Ground-state bootstrap of coupled anharmonic modes

On the whole of ℝ³, with ħ = 1, H = ½(p_x² + p_y² + p_z²) + V and
  V = 0.5x² + x⁴ + 2y² + 0.25y⁴ + 0.5z² + 0.5z⁴ + 0.1x²z² − x³y + 2y²z.
Bound the ground energy E₀ on both sides.

Bounds, including derived ones, are rounded outwards (lower ones down, upper ones up). Widths and growth factors come from the printed numbers, and keep two significant digits.

The ground state is invariant under (x, y) → (−x, −y). The partial derivatives of V are
  V_x = 4x³ − 3x²y + 0.2xz² + x
  V_y = −x³ + y³ + 4yz + 4y
  V_z = 0.2x²z + 2z³ + 2y² + z
Stationarity, ⟨[H, O]⟩ = 0, gives
  O = xp_x: ⟨p_x²⟩ = 4⟨x⁴⟩ − 3⟨x³y⟩ + 0.2⟨x²z²⟩ + ⟨x²⟩
  O = yp_y: ⟨p_y²⟩ = −⟨x³y⟩ + ⟨y⁴⟩ + 4⟨y²z⟩ + 4⟨y²⟩
  O = zp_z: ⟨p_z²⟩ = 0.2⟨x²z²⟩ + 2⟨z⁴⟩ + 2⟨y²z⟩ + ⟨z²⟩
  O = p_z: 0.2⟨x²z⟩ + 2⟨z³⟩ + 2⟨y²⟩ + ⟨z⟩ = 0
  O = xp_y − yp_x: −⟨x⁴⟩ − 4⟨x³y⟩ + 3⟨x²y²⟩ + ⟨xy³⟩ − 0.2⟨xyz²⟩ + 4⟨xyz⟩ + 3⟨xy⟩ = 0
So E₀ = ⟨ε⟩, with ε = 3x⁴ − 3x³y + 0.3x²z² + 0.75y⁴ + 1.5z⁴ + 5y²z + x² + 4y² + z².

Every state has ⟨O†O⟩ ≥ 0, and the ground state also has ⟨O†[H, O]⟩ ≥ 0, as O cannot lower its energy. For O = ∂_x + W, with a polynomial W, these are ⟨P⟩ ≥ 0 and ⟨N⟩ ≥ 0, where
  P = xV_x + W² − W_x, N = ½V_xx − 2WV_x + 0.5|∇W|², and likewise in the other variables.

From below:
  O = ∂_x + 1.5x − 0.09y + 0.08xz + 0.1yz: P₁ = 4x⁴ − 3x³y + 0.2064x²z² + 0.016xyz² + 0.01y²z² + 0.24x²z + 0.2856xyz − 0.018y²z + 3.25x² − 0.27xy + 0.0081y² − 0.08z − 1.5
  O = ∂_y − 0.09x + 1.9y + 0.07xz + 0.59yz: P₂ = −x³y + 0.0049x²z² + 0.0826xyz² + y⁴ + 0.3481y²z² − 0.0126x²z + 0.1598xyz + 6.242y²z + 0.0081x² − 0.342xy + 7.61y² − 0.59z − 1.9
  O = ∂_z + 0.16 + 1.3z − 0.11x² − 0.14xy + 0.69y² − 0.25z²: P₃ = 0.0121x⁴ + 0.0308x³y − 0.1322x²y² + 0.255x²z² − 0.1932xy³ + 0.07xyz² + 0.4761y⁴ − 0.345y²z² + 2.0625z⁴ − 0.286x²z − 0.364xyz + 3.794y²z − 0.65z³ − 0.0352x² − 0.0448xy + 0.2208y² + 2.61z² + 0.916z − 1.2744
  ε − 0.5P₁ − 0.5P₂ − 0.5P₃ = 0.99395x⁴ − 1.0154x³y + 0.0661x²y² + 0.06685x²z² + 0.0966xy³ − 0.0843xyz² + 0.01195y⁴ − 0.00655y²z² + 0.46875z⁴ + 0.0293x²z − 0.0407xyz − 0.009y²z + 0.325z³ − 0.61145x² + 0.3284xy + 0.08055y² − 0.305z² − 0.123z + 2.3372
This equals 2.17 + Σ vᵀGv, where the positive pivots of G's Gaussian elimination show that it is a sum of squares:
  v = (z², y², xy, x², z, 1), G = [0.46875, −0.00674, −0.04215, 0.033425, 0.1625, −0.184; −0.00674, 0.01195, 0.0483, −0.1, −0.00049, 0.032675; −0.04215, 0.0483, 0.2661, −0.5077, −0.02035, 0.1642; 0.033425, −0.1, −0.5077, 0.99395, 0.01465, −0.305725; 0.1625, −0.00049, −0.02035, 0.01465, 0.063, −0.0615; −0.184, 0.032675, 0.1642, −0.305725, −0.0615, 0.1672], pivots ≈ 0.47, 0.012, 0.070, 0.0016, 0.0034, 0.0069
  v = (yz, y), G = [0.00693, −0.00401; −0.00401, 0.0152], pivots ≈ 0.0069, 0.013
Hence E₀ ≥ 2.17.

From above:
  O = ∂_x + 2.6x + 0.3y: N₄ = −20.8x⁴ + 13.2x³y + 1.8x²y² − 1.04x²z² − 0.12xyz² + 0.8x² − 3.6xy + 0.1z² + 3.925
  O = ∂_y + 0.3x + 2.7y: N₅ = 0.6x⁴ + 5.4x³y − 0.6xy³ − 5.4y⁴ − 2.4xyz − 21.6y²z − 2.4xy − 20.1y² + 2z + 5.69
  O = ∂_z + 3.3z: N₆ = −1.32x²z² − 13.2z⁴ − 13.2y²z + 0.1x² − 3.6z² + 5.945
  −ε − 0.3N₄ − 0.3N₅ − 0.2N₆ − 0.2V_z = 3.06x⁴ − 2.58x³y − 0.54x²y² + 0.276x²z² + 0.18xy³ + 0.036xyz² + 0.87y⁴ + 1.14z⁴ − 0.04x²z + 0.72xyz + 4.12y²z − 0.4z³ − 1.26x² + 1.8xy + 1.63y² − 0.31z² − 0.8z − 4.0735
This equals −4.9 + Σ vᵀGv:
  v = (z², y², xy, x², z, 1), G = [1.14, −0.64, 0.018, 0.138, −0.2, −0.496; −0.64, 0.87, 0.09, −0.576, 0.63, 0; 0.018, 0.09, 0.612, −1.29, −0.119, 0.363; 0.138, −0.576, −1.29, 3.06, −0.02, −0.726; −0.2, 0.63, −0.119, −0.02, 0.682, −0.4; −0.496, 0, 0.363, −0.726, −0.4, 0.8265], pivots ≈ 1.1, 0.51, 0.59, 0.15, 0.0079, 0.097
  v = (yz, y, x), G = [1.28, 1.43, 0.479; 1.43, 1.63, 0.537; 0.479, 0.537, 0.192], pivots ≈ 1.3, 0.032, 0.013
Hence E₀ ≤ 4.9.

Give weight 1 to x, y and z and weight 2 to each momentum. Both conditions, for all O up to a total weight, and stationarity, for products of two such O, form a semidefinite program in the moments. Its least and greatest ⟨H⟩ bound E₀, and its duals are checked exactly. The width between the bounds is relative to the zero-point energy, E₀ − min V ≈ 2.47.

constraints | free moments | lower | upper | width | seconds
⟨V⟩ with position moments only | 18 | −0.0001 | none | — | 0.03
weight 2, without ⟨O†[H, O]⟩ ≥ 0 | 16 | 2.18 | none | — | 0.04
weight 2 (13 operators) | 24 | 2.18 | 3.93 | 0.71 | 0.06
weight 3 (32 operators) | 68 | 2.4654 | 2.507 | 0.017 | 0.3
weight 4 (71 operators) | 135 | 2.469110 | 2.46959 | 1.9×10⁻⁴ | 4
weight 5 (140 operators) | 274 | 2.46913767 | 2.46913820 | 2.1×10⁻⁷ | 47

Trial states give E₀ ≤ 2.509 (Hartree product) and E₀ ≤ 2.46913773 (24 oscillator states a variable). The bootstrap's upper bound passes the first at weight 3.

With constraints left out at weight 3, each bound's distance from the opposite end of the best interval, [2.46913767, 2.46913773], grows by the factor in brackets:

restriction | lower | upper
momenta appear in no product | 2.458 (×3.0) | 3.49 (×27)
no O above weight 2 mixes variables | 2.448 (×5.7) | 2.68 (×5.6)
⟨O†O⟩ only without momenta | 1.25 (×330) | 2.99 (×14)
no O of weight 3 acts on x | 2.29 (×48) | 2.79 (×8.5)
no O of weight 3 acts on z | 2.35 (×32) | 2.98 (×13)

The same constraints bound other means. The further columns are uncertified.

mean of | certified at weight 3 | a loose optimum at weight 2, without ⟨O†[H, O]⟩ ≥ 0 | Hartree product state
z | [−0.207, −0.191] | −0.17 | −0.18
x² | [0.255, 0.268] | 0.3386 | 0.26
y² | [0.274, 0.292] | 0.29 | 0.25
z² | [0.340, 0.359] | 0.41 | 0.33
xy | [0.024, 0.036] | 0.023 | 0 within 10⁻⁴
y²z² | [0.109, 0.150] | 0.13 | 0.083
x²z² | [0.086, 0.112] | 0.15 | 0.084
x⁴ | [0.190, 0.209] | 0.1585 | 0.18
p_x² | [0.972, 0.997] | 0.74 | 0.99

The loose optimum has ⟨x⁴⟩/⟨x²⟩² = 1.38, while the true ratio is in [2.64, 3.22]. The variance of y is at least 0.274, so the dipole sum rule makes its polarizability at least 4 × 0.274² ≥ 0.300. The harmonic approximation min V + ½Σω, with min V ≈ 0 and ω ≈ 1, 1, 2, gives 2, which is provably too low.